Ground-state bootstrap of a triangle of quartic oscillators

On the whole of ℝ³, with ħ = 1, H = ½(p_x² + p_y² + p_z²) + V and
  V = (x² + y² + z²) + 0.25(x⁴ + y⁴ + z⁴) + (x − y)² − (xz + yz).
Bound the ground energy E₀ on both sides.

Bounds, including derived ones, are rounded outwards (lower ones down, upper ones up). Widths and growth factors come from the printed numbers, and keep two significant digits.

Expanded, V = 0.25x⁴ + 0.25y⁴ + 0.25z⁴ + 2x² − 2xy − xz + 2y² − yz + z². The ground state is invariant under (x, y, z) → (−x, −y, −z) and (x, y) → (y, x). The partial derivatives of V are
  V_x = x³ + 4x − 2y − z
  V_y = y³ − 2x + 4y − z
  V_z = z³ − x − y + 2z
Stationarity, ⟨[H, O]⟩ = 0, gives
  O = xp_x: ⟨p_x²⟩ = ⟨x⁴⟩ + 4⟨x²⟩ − 2⟨xy⟩ − ⟨xz⟩
  O = zp_z: ⟨p_z²⟩ = ⟨z⁴⟩ − ⟨xz⟩ − ⟨yz⟩ + 2⟨z²⟩
  O = xp_z − zp_x: −⟨x³z⟩ + ⟨xz³⟩ − ⟨x²⟩ − ⟨xy⟩ − 2⟨xz⟩ + 2⟨yz⟩ + ⟨z²⟩ = 0
  O = yp_z − zp_y: −⟨y³z⟩ + ⟨yz³⟩ − ⟨xy⟩ + 2⟨xz⟩ − ⟨y²⟩ − 2⟨yz⟩ + ⟨z²⟩ = 0
So E₀ = ⟨ε⟩, with ε = 0.75x⁴ + 0.75y⁴ + 0.75z⁴ + 4x² − 4xy − 2xz + 4y² − 2yz + 2z².

Every state has ⟨O†O⟩ ≥ 0, and the ground state also has ⟨O†[H, O]⟩ ≥ 0, as O cannot lower its energy. For O = ∂_x + W, with a polynomial W, these are ⟨P⟩ ≥ 0 and ⟨N⟩ ≥ 0, where
  P = xV_x + W² − W_x, N = ½V_xx − 2WV_x + 0.5|∇W|², and likewise in the other variables.

From below:
  O = ∂_x + 2x − 0.54y − 0.35z: P₁ = x⁴ + 8x² − 4.16xy − 2.4xz + 0.2916y² + 0.378yz + 0.1225z² − 2
  O = ∂_y − 0.54x + 2y − 0.35z: P₂ = y⁴ + 0.2916x² − 4.16xy + 0.378xz + 8y² − 2.4yz + 0.1225z² − 2
  O = ∂_z − 0.35x − 0.35y + 1.5z: P₃ = z⁴ + 0.1225x² + 0.245xy − 2.05xz + 0.1225y² − 2.05yz + 4.25z² − 1.5
  ε − 0.5P₁ − 0.5P₂ − 0.5P₃ = 0.25x⁴ + 0.25y⁴ + 0.25z⁴ − 0.20705x² + 0.0375xy + 0.036xz − 0.20705y² + 0.036yz − 0.2475z² + 2.75
This equals 2.58 + vᵀGv, where the positive pivots of G's Gaussian elimination show that it is a sum of squares:
  v = (z², yz, y², xz, xy, x², 1), G = [0.25, 0, −0.01, 0, −0.017, −0.01, −0.12375; 0, 0.02, 0, 0.017, 0.019, −0.019, 0.018; −0.01, 0, 0.25, −0.019, 0, −0.012, −0.103525; 0, 0.017, −0.019, 0.02, 0.019, 0, 0.018; −0.017, 0.019, 0, 0.019, 0.024, 0, 0.01875; −0.01, −0.019, −0.012, 0, 0, 0.25, −0.103525; −0.12375, 0.018, −0.103525, 0.018, 0.01875, −0.103525, 0.17], pivots ≈ 0.25, 0.020, 0.25, 0.0041, 0.0029, 0.16, 0.0046
Hence E₀ ≥ 2.58.

From above:
  O = ∂_x + 2.3x: N₄ = −4.6x⁴ − 16.9x² + 9.2xy + 4.6xz + 4.645
  O = ∂_y + 2.3y: N₅ = −4.6y⁴ + 9.2xy − 16.9y² + 4.6yz + 4.645
  O = ∂_z + 1.9z: N₆ = −3.8z⁴ + 3.8xz + 3.8yz − 6.1z² + 2.805
  −ε − 0.22N₄ − 0.22N₅ − 0.26N₆ = 0.262x⁴ + 0.262y⁴ + 0.238z⁴ − 0.282x² − 0.048xy − 0.282y² − 0.414z² − 2.7731
This equals −3.14 + vᵀGv:
  v = (z², y², xy, x², 1), G = [0.238, 0, 0, 0, −0.207; 0, 0.262, 0, −0.02, −0.141; 0, 0, 0.04, 0, −0.024; 0, −0.02, 0, 0.262, −0.141; −0.207, −0.141, −0.024, −0.141, 0.3669], pivots ≈ 0.24, 0.26, 0.040, 0.26, 0.0082
Hence E₀ ≤ 3.14.

Give weight 1 to x, y and z and weight 2 to each momentum. Both conditions, for all O up to a total weight, and stationarity, for products of two such O, form a semidefinite program in the moments. Its least and greatest ⟨H⟩ bound E₀, and its duals are checked exactly. The width between the bounds is relative to the zero-point energy, E₀ − min V ≈ 2.76.

constraints | free moments | lower | upper | width | seconds
⟨V⟩ with position moments only | 13 | −0.0001 | none | — | 0.04
weight 2, without ⟨O†[H, O]⟩ ≥ 0 | 12 | 2.62 | none | — | 0.04
weight 2 (13 operators) | 12 | 2.62 | 2.97 | 0.13 | 0.07
weight 3 (32 operators) | 32 | 2.75747 | 2.7635 | 0.0022 | 0.2
weight 4 (71 operators) | 65 | 2.75777525 | 2.757794 | 6.8×10⁻⁶ | 0.9
weight 5 (140 operators) | 129 | 2.75777605 | 2.75777607 | 7.2×10⁻⁹ | 9

Trial states give E₀ ≤ 2.87 (Hartree product) and E₀ ≤ 2.75777606 (24 oscillator states a variable). The bootstrap's upper bound passes the first at weight 3.

With constraints left out at weight 3, each bound's distance from the opposite end of the best interval, [2.75777605, 2.75777606], grows by the factor in brackets:

restriction | lower | upper
momenta appear in no product | 2.7562 (×5.1) | 2.88 (×21)
no O above weight 2 mixes three variables | 2.75747 (×1.0) | 2.7635 (×1.0)
⟨O†O⟩ only without momenta | 1.79 (×3200) | 2.89 (×23)
⟨O†[H, O]⟩ ≥ 0 only to weight 2, stationarity kept | 2.62 (×450) | 2.97 (×37)
⟨O†O⟩ only to weight 2 | 2.62 (×450) | 2.97 (×37)

The same constraints bound other means. The further columns are uncertified.

mean of | certified at weight 3 | a loose optimum at weight 2, without ⟨O†[H, O]⟩ ≥ 0 | Hartree product state
x² | [0.2624, 0.2644] | 0.2961 | 0.23
z² | [0.3221, 0.3269] | 0.38 | 0.30
xy | [0.0704, 0.0722] | 0.097 | 0 within 10⁻⁴
yz | [0.0607, 0.0633] | 0.092 | 0 within 10⁻⁴
x⁴ | [0.2017, 0.2073] | 0.08769 | 0.16
p_x² | [1.0524, 1.0548] | 0.99 | 1.08

The loose optimum has ⟨x⁴⟩/⟨x²⟩² = 1.00, as if |x| took a single value, while the true ratio is in [2.88, 3.02]. O = 0.76x + 0.76y + z − 0.02x³ − 0.02x²y − 0.02x²z − 0.02xy² − 0.02y³ − 0.02y²z has zero mean, ⟨O[H, O]⟩ ≤ 1.0294 and ⟨O²⟩ ≥ 0.8506, so E₁ − E₀ ≤ 1.211 (diagonalization gives 1.190). The variance of z is at least 0.322, so the dipole sum rule makes its polarizability at least 4 × 0.322² ≥ 0.414.